Building the Kantorovich potential of three electrons on 10 sites of a simple cubic lattice

A finite lattice model has three electrons, at most two per site. The sites are A (1,0,0), B (1,0,1), C (1,1,1), D (0,2,1), E (1,0,2), F (2,0,2), G (0,2,2), H (1,2,2), J (0,1,3), K (0,2,3). The softened Coulomb pair energy 200/√(r² + 1) is rounded to w = 141, 115, 100, 89, 82, 76, 67, 63, 58, 52 at squared distances r² = 1, 2, 3, 4, 5, 6, 8, 9, 11, 14. A pair on one site has w = 200. The mean occupations are ρ = A 0.2, B 0.4, C 0.3, D 0.2, E 0.7, F 0.35, G 0.2, H 0.2, J 0.25, K 0.2. A plan is a mixture of configurations (lists of occupied sites) with these means, and V is the least mean repulsion of any plan. No quantum state with these occupations has less.

The pair energies are
    A   B   C   D   E   F   G   H   J   K
A 200 141 115  76  89  82  63  67  58  52
B     200 141  82 141 115  76  82  76  63
C         200 115 115 100 100 115  82  76
D             200  76  63 141 115  82  89
E                 200 141  82  89 100  76
F                     200  67  82  76  63
G                         200 141 115 141
H                             200 100 115
J                                 200 141
K                                     200

Given any potential u on the sites, call a configuration's repulsion minus its sum of u its net energy. If c is the lowest of the 210 net energies, averaging gives V ≥ c + Σ u_i ρ_i. Start from u = 0. The lowest configuration is AFK, so V ≥ c = 82 + 52 + 63 = 197.

If every lowest configuration has at most k electrons in a set S, but ρ(S) > k, raising u on S by δ gains δ(ρ(S) − k), until a fuller configuration ties. Each step scans many sets for an S with a large gain. It lists the configurations that are lowest, then one that ties with them soonest and its present net energy. A site written twice counts double, and is raised by 2δ.
1. S = BCDEH has ρ = 1.8 but gets none from AFK. DFK has 1 there, at 215, so δ = 18. Now u = (0, 18, 18, 18, 18, 0, 0, 18, 0, 0), c = 197, V ≥ 229.4.
2. S = BCEF has ρ = 1.75 but gets 1 from AFK, DFK. CFK has 2 there, at 239 − 18 = 221, so δ = 24. Now u = (0, 42, 42, 18, 42, 24, 0, 18, 0, 0), c = 173, V ≥ 247.4.
3. S = BCEGH has ρ = 1.8 but gets at most 1 from AFK, CFK, DFK. CEK has 2 there, at 267 − 42 − 42 = 183, so δ = 10. Now u = (0, 52, 52, 18, 52, 24, 10, 28, 0, 0), c = 163, V ≥ 255.4.
4. S = EFJ has ρ = 1.3 but gets 1 from CEK, CFK. DFJ has 2 there, at 221 − 18 − 24 = 179, so δ = 16. Now u = (0, 52, 52, 18, 68, 40, 10, 28, 16, 0), c = 147, V ≥ 260.2.
5. S = BEGJ has ρ = 1.55 but gets at most 1 from CEK, CFK, DFJ. BDJ has 2 there, at 240 − 52 − 18 − 16 = 154, so δ = 7. Now u = (0, 59, 52, 18, 75, 40, 17, 28, 23, 0), c = 140, V ≥ 264.05.
6. S = ABEF has ρ = 1.65 but gets 1 from BDJ, CEK, DFJ. AEG has 2 there, at 234 − 75 − 17 = 142, so δ = 2. Now u = (2, 61, 52, 18, 77, 42, 17, 28, 23, 0), c = 138, V ≥ 265.35.
7. S = ABCEFJ has ρ = 2.2 but gets 2 from AEG, AEH, AEK, BDJ, BFG, BFK, CEK, DFJ. BFJ has 3 there, at 267 − 61 − 42 − 23 = 141, so δ = 3. Now u = (5, 64, 55, 18, 80, 45, 17, 28, 26, 0), c = 132, V ≥ 265.95.
8. S = BE has ρ = 1.1 but gets at most 1 from AEG, AEH, AEK, BDJ, BFG, BFJ, BFK, CEK, CFJ, DFJ. BEK has 2 there, at 280 − 64 − 80 = 136, so δ = 4. Now u = (5, 68, 55, 18, 84, 45, 17, 28, 26, 0), c = 128, V ≥ 266.35.
9. S = CDEFGHJ has ρ = 2.2 but gets at most 2 from AEG, AEH, AEK, BDJ, BEK, BFG, BFJ, BFK, CEK. DEJ has 3 there, at 258 − 18 − 84 − 26 = 130, so δ = 2. Now u = (5, 68, 57, 20, 86, 47, 19, 30, 28, 0), c = 124, V ≥ 266.75.
10. S = EF has ρ = 1.05 but gets at most 1 from AEG, AEH, BDJ, BFG, BFJ, CEK, DEJ. DEF has 2 there, at 280 − 20 − 86 − 47 = 127, so δ = 3. Now u = (5, 68, 57, 20, 89, 50, 19, 30, 28, 0), c = 121, V ≥ 266.9.
11. S = BE has ρ = 1.1 but gets 1 from AEG, AEH, BFG, BFJ, CEK, DEF, DEJ. BDE has 2 there, at 299 − 68 − 20 − 89 = 122, so δ = 1. Now u = (5, 69, 57, 20, 90, 50, 19, 30, 28, 0), c = 120, V ≥ 267.
12. S = BCEGHJ has ρ = 2.05 but gets at most 2 from AEG, AEH, BDE, BFG, BFJ, CEK, DEF, DEJ. BEG has 3 there, at 299 − 69 − 90 − 19 = 121, so δ = 1. Now u = (5, 70, 58, 20, 91, 50, 20, 31, 29, 0), c = 118, V ≥ 267.05.
13. S = EF has ρ = 1.05 but gets 1 from AEG, AEH, BDE, BEG, BFG, BFJ, CEK, DEJ. DEF has 2 there, at 280 − 20 − 91 − 50 = 119, so δ = 1. Now u = (5, 70, 58, 20, 92, 51, 20, 31, 29, 0), c = 117, V ≥ 267.1.
14. S = ABCCDEFGHJ has ρ = 3.1 but gets 3 from AEG, AEH, BDE, BEG, BFG, BFJ, CEK, DEF, DEJ. CEJ has 4 there, at 297 − 58 − 92 − 29 = 118, so δ = 1. Now u = (6, 71, 60, 21, 93, 52, 21, 32, 30, 0), c = 114, V ≥ 267.2.

The lowest configurations can now be mixed into ρ, and such a plan attains the bound:
probability | configuration | repulsion | sum of u
0.2 | AEH | 89 + 67 + 89 = 245 | 131
0.2 | BFG | 115 + 76 + 67 = 258 | 144
0.2 | CEK | 115 + 76 + 76 = 267 | 153
0.1 | BDE | 82 + 141 + 76 = 299 | 185
0.1 | BFJ | 115 + 76 + 76 = 267 | 153
0.1 | CEJ | 115 + 82 + 100 = 297 | 183
0.05 | DEF | 76 + 63 + 141 = 280 | 166
0.05 | DEJ | 76 + 82 + 100 = 258 | 144
Hence V = 0.2·245 + 0.2·258 + 0.2·267 + 0.1·299 + 0.1·267 + 0.1·297 + 0.05·280 + 0.05·258 = 267.2, which is 239.15 below the mean field, ½Σ_ij w_ij ρ_i ρ_j ≈ 506.35. Relative to that 239.15, the gap was 29% initially, 4.9% after step 3, 0.52% after step 7, 0.084% after step 11 and 0.042% after step 13.